A particle in a convex triangle

The vertices are A(0, 0), B(2, 1) and C(0, 2). Bound the lowest eigenvalue λ of the continuum −∇² with hard walls.

Bounds are rounded outwards (lower ones down, upper ones up), and mean energies are rounded up. Gaps come from the printed bounds.

Each side has a linear function d that vanishes on it, and a point's distance from it is d/|∇d|.

side | function | length | value at (1/2, 1) | length/distance
AB | d₁ = 2y − x | √5 | 3/2 | 10/3
BC | d₂ = 4 − x − 2y | √5 | 3/2 | 10/3
CA | d₃ = x | 2 | 1/2 | 4

The area is S = 2, the perimeter P = 6.4721, and the last column adds up to Q = 10.667. As d₁ + d₂ + 2d₃ = 4, the inradius is R ≤ 4/(√5 + √5 + 2) ≤ 0.6181. With j = 2.4048255… the first zero of J₀, the classical inequalities for convex regions give:

name | inequality | bound
Hersch | λ ≥ (π/2R)² | 6.458
Makai | λ ≥ (πP/4S)² | 6.459
Faber–Krahn | λ ≥ πj²/S | 9.084
Pólya–Szegő | λ ≤ j²Q/2S | 15.43
Pólya | λ ≤ (πP/2S)² | 25.84

Next, |∇ψ|² = (5/9)(∂xψ)² + (1/18)(2∂xψ − 3∂yψ)² + (1/18)(2∂xψ + 3∂yψ)². The longest chords in these directions are 2×(1, 0) (between B and (0, 1)), (1/2)×(2, −3) (between C and (1, 1/2)) and (1/2)×(2, 3) (between A and (1, 3/2)). On a chord t×v, the squared derivative along v costs at least π²/t², so λ ≥ π²(5/36 + 2/9 + 2/9) ≥ 5.757.

Barta's bound is the infimum of −∇²φ/φ for a positive φ. With φ = d₁ d₂ d₃ that ratio is

6/(d₁d₂) + 2/(d₁d₃) + 2/(d₂d₃).

Exact Bernstein coefficients on 20 triangles show it to be at least 7.8. At (0.6, 1), where d = (1.4, 1.4, 0.6), it is 7.823. This bound is below Faber–Krahn's.

Crouzeix–Raviart elements prove λ₂ ≥ 25.4, so Temple's bound is mean − variance/(25.4 − mean). The trial states are d₁d₂d₃ times a polynomial. The mean energy and variance below belong to the polynomial that is best for Temple, and Rayleigh's upper bound has its own.

degree | terms | mean | variance | Temple | Rayleigh | gap/Rayleigh | time
0 | 1 | 12.26 | 66.5 | 7.19 | 12.26 | 41% | 3 ms
1 | 3 | 12.19 | 61.7 | 7.51 | 12.18 | 38% | 4 ms
2 | 6 | 11.502 | 1.28 | 11.409 | 11.470 | 0.53% | 5 ms
4 | 15 | 11.458475 | 0.0287 | 11.45641 | 11.45687 | 0.0040% | 9 ms
6 | 28 | 11.456835 | 0.000475 | 11.456800 | 11.456821 | 0.00018% | 10 ms
8 | 45 | 11.4568205 | 4.1×10⁻⁵ | 11.456817 | 11.4568204 | 3.0×10⁻⁵% | 20 ms

Lehmann–Goerisch with 331 quintic finite-element functions gives 11.4568201 ≤ λ ≤ 11.4568207. Rayleigh's 11.4568204 remains the best upper bound.